Two bosons in a double well, in one dimension

Two bosons (ħ = m = 1) move in the continuum on the whole line, in the potential v(x) = −4 exp(−(x + 1.5)²) − 5 exp(−(x − 1.5)²). They have the softened dipolar repulsion w(r) = 2/(r² + 0.5625)^(3/2). E is the lowest level, and E′ the second level.

Bounds, including those on v, orbital energies and Onsager's cost, are rounded outwards (lower ones down, upper ones up). Gaps come from the printed numbers.

Cutting the line at ±8 with Neumann conditions can only lower E, and v ≥ −0.001 outside. With one or two particles out there, their repulsion dropped and the rest bounded as below, the energy is at least −3.616 − 0.001 = −3.617 or −2 × 0.001 = −0.002. So a lower bound for |x| < 8 holds on the whole line, up to −3.617.

Inside the cuts, orbitals 1 to 4 have energies of at least −3.616, −2.787, −1.361, −0.751. Dropping w gives E ≥ −2 × 3.616 = −7.232.

Onsager: w is positive definite, so the two particles with countercharges 0.5 and 0.7 at −1.5 and 1.5 have energy ≥ 0, self-terms included. In place of their repulsion, v gains 0.5w(|x + 1.5|) + 0.7w(|x − 1.5|), at a cost of ½(2 + 0.5² + 0.7²)w(0) + 0.35w(3) ≤ 6.519. The new levels inside the cuts give E ≥ −2 × 1.356 − 6.519 = −9.231, worse than dropping w.

A preliminary trial state gives E ≤ −6.3. Bazley's inequality w ≥ P[P(w + c)⁻¹P]⁻¹P − c holds for any projection P and shift c > 0. If P keeps the orbital products with energy under the cutoff −6.3 + c, all others stay at or above −6.3, and a finite matrix gives the bound. For the orbitals (1,1) alone, ⟨w⟩ ≈ 2.914 would become 1/0.2577 − 1.5 ≈ 2.380 at c = 1.5. The cutoff −4.8 keeps (1,1), (1,2), (1,3) and (2,2), where 1/(w + 1.5) ≈ [[0.258, −0.017, −0.007, −0.001], [−0.017, 0.626, −0.025, 0.015], [−0.007, −0.025, 0.330, −0.001], [−0.001, 0.015, −0.001, 0.270]]. From unrounded entries and orbital energies, H becomes [[−4.8408, 0.1096, 0.0884, 0.0078], [0.1096, −6.2934, 0.1220, −0.0905], [0.0884, 0.1220, −3.4364, −0.0003], [0.0078, −0.0905, −0.0003, −3.3686]], which gives −6.310. The final trial state's main configurations in the first eight orbitals have these uncertified weights.
orbitals | energy | in that matrix's lowest state | in the final trial state
(1,2) | −3.616 − 2.787 = −6.403 | 0.9922 | 0.9914
(1,1) | −2 × 3.616 = −7.232 | 0.0052 | 0.0049
(1,3) | −3.616 − 1.361 = −4.977 | 0.0016 | 0.0016
(2,2) | −2 × 2.787 = −5.574 | 0.0010 | 0.0009
(2,3) | −2.787 − 1.361 = −4.148 | left out | 0.0006
(1,4) | −3.616 − 0.751 = −4.367 | left out | 0.0003
all others | – | under 0.0005 | 0.0003

Rayleigh–Ritz with walls at ±8 gives upper bounds, and gaps are relative to w's effect, 0.925.
c | cutoff | Neumann states | lower | upper | gap | time
1.5 | −4.8 | 4 | −6.3091 | −6.3035 | 0.61% | 0.099 s
3 | −3.3 | 10 | −6.3078 | −6.3064 | 0.15% | 0.10 s
5 | −1.3 | 28 | −6.307504 | −6.307419 | 0.0092% | 0.11 s
10 | 3.7 | 129 | −6.3074926 | −6.3074883 | 0.00046% | 0.17 s
So −6.3074926 ≤ E ≤ −6.3074883. The trial state has ⟨w⟩ ≈ 0.0924 and largest natural occupations 1.058, 0.942, under 0.001, under 0.001, with 1.00 and 1.00 particles nearest to x = −1.5 and 1.5.

The same method encloses the other states.
state | bound without w (inside the cuts) | main orbitals and weight | lower | upper | minus E
second level | −6.403 | (1,1), 80% | −4.788758 | −4.788707 | [1.5187303, 1.5187856]
third level | −5.574 | (1,4), 63% | −4.255477 | −4.255459 | [2.0520113, 2.0520336]

Other repulsions give:
w | E | E′ − E
0.2/(r² + 0.5625)^(3/2) | [−6.94293, −6.94291] | [0.55293, 0.55296]
0.5/(r² + 0.5625)^(3/2) | [−6.53239, −6.53235] | [0.16548, 0.16553]
1/(r² + 0.5625)^(3/2) | [−6.35656, −6.35655] | [0.49093, 0.49102]
3/(r² + 0.5625)^(3/2) | [−6.26243, −6.26242] | [1.94992, 1.94994]